9 repelling beads joined by 15 springs

Classical beads a to i move in three dimensions. Each of the springs ab, ac, ah, bc, bg, bi, cd, ch, de, df, dg, ef, eh, ei, fg has the energy r²/2, and each of the 36 pairs of beads adds 1/r, r being their distance. Springs can cross. Enclose the lowest energy E₀.

Bounds are rounded outwards (lower ones down, upper ones up), the best c down, and energies in other dimensions up. Gaps come from the printed bounds.

For any w > 0, 1/r ≥ m(w) − wr²/2 with m = (3/2)w^(1/3), and equality at w = 1/r³. Giving each pair a weight w leaves Σ m(w) plus a quadratic form in the positions, with the matrix Ω = L − L(w), where L is the springs' graph Laplacian and L(w) that of the weights. So Ω ⪰ 0 proves E₀ ≥ Σ m(w).

Equal weights. The degrees are 3, 4, 4, 4, 4, 3, 3, 3, 2, and det(λ − L) = λ(λ − 4)²(λ² − 7λ + 9)(λ⁴ − 15λ³ + 77λ² − 156λ + 104). Its lowest nonzero root, 1.3574, must cover the eigenvalue 9w of L(w), so w = 0.1508 (rounded down) and E₀ ≥ 28.74.

Paths. There are 15, 19, 2 pairs at graph distances D = 1, 2, 3. Try w = c/D³. By Cauchy–Schwarz a pair's r² is at most D times the sum of r² along a shortest path, so it loads each spring there by c/D², shared equally among such paths. The loads, divided by c, are
bg eh: 1 + 4/4 + (11/15)/9 = 2.0815
cd: 1 + 4/4 + (8/15)/9 = 2.0593
bi ei: 1 + 4/4 = 2
ab ef: 1 + (5/2)/4 + (8/15)/9 = 1.6843
bc de: 1 + (5/2)/4 + (1/5)/9 = 1.6472
ah fg: 1 + (3/2)/4 + (8/15)/9 = 1.4343
ch dg: 1 + (3/2)/4 + (2/5)/9 = 1.4194
ac df: 1 + 1/4 + (1/3)/9 = 1.287
Loads up to 1 keep Ω ⪰ 0, so c ≈ 0.4804. The unrounded c gives m ≈ 1.1748, 0.5874, 0.3916 and E₀ ≥ 29.56. Testing Ω directly allows c = 0.6237, for 32.25.

Free weights. E is convex in the Gram matrix of the beads, so its minimum in 8 dimensions is easy to find, and its unrounded distances give the best w, here rounded down.
pairs | D | r | w | m
ab ef | 1 | 1.271 | 0.487 | 1.1801
ac df | 1 | 1.020 | 0.943 | 1.4709
ah fg | 1 | 1.170 | 0.624 | 1.2818
bc de | 1 | 1.189 | 0.595 | 1.2616
bg eh | 1 | 1.440 | 0.335 | 1.0418
bi ei | 1 | 1.321 | 0.433 | 1.1348
cd | 1 | 1.337 | 0.418 | 1.1215
ch dg | 1 | 1.101 | 0.75 | 1.3628
ad cf | 2 | 2.251 | 0.0876 | 0.6662
ae bf | 2 | 2.162 | 0.0989 | 0.6937
ag fh | 2 | 2.518 | 0.0626 | 0.5956
ai fi | 2 | 2.068 | 0.113 | 0.7252
bd ce | 2 | 1.679 | 0.211 | 0.8930
be | 2 | 1.689 | 0.207 | 0.8873
bh eg | 2 | 1.719 | 0.196 | 0.8713
cg dh | 2 | 1.829 | 0.163 | 0.8194
ci di | 2 | 2.103 | 0.107 | 0.7121
gi hi | 2 | 1.948 | 0.135 | 0.7695
af | 3 | 3.015 | 0.0364 | 0.4971
gh | 3 | 2.511 | 0.0631 | 0.5972
Ω has the diagonal 0.548, 1.437, 0.725, 0.725, 1.437, 0.548, 0.671, 0.671, 0.424, and exact elimination finds only the positive pivots 0.548, 0.956, 0.500, 0.247, 0.902, 0.006, 0.003, 0.003. So E₀ ≥ 34.062. Weights of 14 digits (<0.01 s) give 34.077266, and with the best of 150 descents in 3D,
34.077266 ≤ E₀ ≤ 34.077267.

Relative to the upper bound, the gap is 16% with equal weights, 13% with paths, 5.4% with the best c and under 0.0001% with free weights. The relaxed optimum spans 3 dimensions (numerically), with Σx² = 7.46, 2.91, 2.55 along its principal axes. The best energies found in 1D (42.0811) and in 2D (35.6746) obey the same bound.